The magnetization curve of a spin-(½, 1, 1, 1) Heisenberg branched chain with four sites and two pendant spins per cell

Each cell n ∈ ℤ has spins aₙ, bₙ, cₙ and dₙ of lengths ½, 1, 1 and 1 (ħ = 1), and

H = H₀ − h Sᶻ_total, with H₀ = Σₙ [−aₙ·bₙ + aₙ·aₙ₊₁ − bₙ·cₙ − bₙ·dₙ].

Bound M, the ground state's Sᶻ per cell, for h ≥ 0.

Bounds on energies, M and h are rounded outwards (lower ones down, upper ones up). Widths come from the printed bounds.

Let e(h) be the ground-state energy per cell. At h = 1.1, the translates of

K = −a₁·b₁ + a₁·a₂ − b₁·c₁ − b₁·d₁ − 0.25 aᶻ₁ − 0.85 aᶻ₂ − 1.1 bᶻ₁ − 1.1 cᶻ₁ − 1.1 dᶻ₁

add up to H. The lowest sectors of K begin at −4.103 for total Sᶻ = 1 (22 states), −5.133 for 2 (13), −6.1533 for 3 (5) and −6.1 for 4 (1). So e(1.1) ≥ −6.154.

Below, L ≤ e comes in the same way from clusters of up to seven spins, with the best added operator that cancels between translates. These are separate certificates, which are not printed, and L(1.1) = −6.141 improves on the bound from K. A matrix-product state with ⟨H₀⟩ ≤ ε and magnetization m (both rounded safely) gives e ≤ U = ε − hm, rounded up. Reversing all spins shows that M ≥ 0 for h > 0. A ground state at h is a trial state at h′, so (h′ − h)M ≤ U(h) − L(h′), and the best h′ on each side gives the last column. A cluster certificate proves M = 3.5 for h > 1.181.

h | ε | m | U | L | proved M
0 | −2.84 | 0.0001 | −2.84 | −2.995 | within ±3.01
0.1 | −2.7448 | 2.2865 | −2.9734 | −3.146 | 0 to 3.17
0.2 | −2.6617 | 2.8859 | −3.2388 | −3.445 | 1.21 to 3.22
0.3 | −2.6224 | 3.0493 | −3.5371 | −3.745 | 1.95 to 3.24
0.4 | −2.6013 | 3.1106 | −3.8455 | −4.044 | 2.33 to 3.26
0.5 | −2.5846 | 3.148 | −4.1586 | −4.344 | 2.53 to 3.28
0.6 | −2.5674 | 3.1793 | −4.4749 | −4.643 | 2.65 to 3.30
0.7 | −2.5478 | 3.2095 | −4.7944 | −4.943 | 2.74 to 3.32
0.8 | −2.5242 | 3.2409 | −5.1169 | −5.242 | 2.81 to 3.34
0.9 | −2.4944 | 3.2759 | −5.4427 | −5.542 | 2.87 to 3.36
1 | −2.4548 | 3.3175 | −5.7723 | −5.842 | 2.91 to 3.39
1.1 | −2.3936 | 3.3756 | −6.1067 | −6.141 | 2.96 to 3.44
1.2 | −2.25 | 3.5 | −6.45 | −6.45 | 3.5

The trial magnetization rises at every step of this grid until it saturates.

At h = 0.6, the rows 0.1 and 1.1 give (−3.146 + 4.4749)/0.5 ≤ M ≤ (−4.4749 + 6.141)/0.5 (other rows give the narrower interval in the table above). The interval from these two rows depends on the cluster (a run of sites in the order a₁, b₁, c₁, d₁, a₂, …) as follows. The row a₁…a₂ beats the −6.154 of K on the same cluster, because K has only simple weights and no other added operator.

best of up to three clusters of each length, by the sum of both L | L(0.1) | L(1.1) | M(0.6) | width, as a part of saturation | time
a₁…a₂ | −3.177 | −6.143 | 2.59 to 3.34 | 21% | 0.2 s
a₁…b₂ | −3.151 | −6.141 | 2.64 to 3.34 | 20% | 0.6 s
first table (up to 7 spins) | −3.146 | −6.141 | 2.65 to 3.34 | 20% | 4 s

The rounded table can't prove an exactly flat plateau, but it limits how wide one can be. A state of magnetization M has ⟨H₀⟩ ≥ L + hM for every row of the first table. To be a ground state it must lie at or below every trial energy, which is possible only between the fields listed here for chosen values of M.

M | ⟨H₀⟩ ≥ | lowest h | highest h
1/2 | −2.995 | 0 | (−2.6617 + 2.995)/(2.8859 − 0.5) ≤ 0.14
3/2 | −2.995 | 0 | (−2.6617 + 2.995)/(2.8859 − 1.5) ≤ 0.25
5/2 | −2.896 | 0 | (−2.5846 + 2.896)/(3.148 − 2.5) ≤ 0.49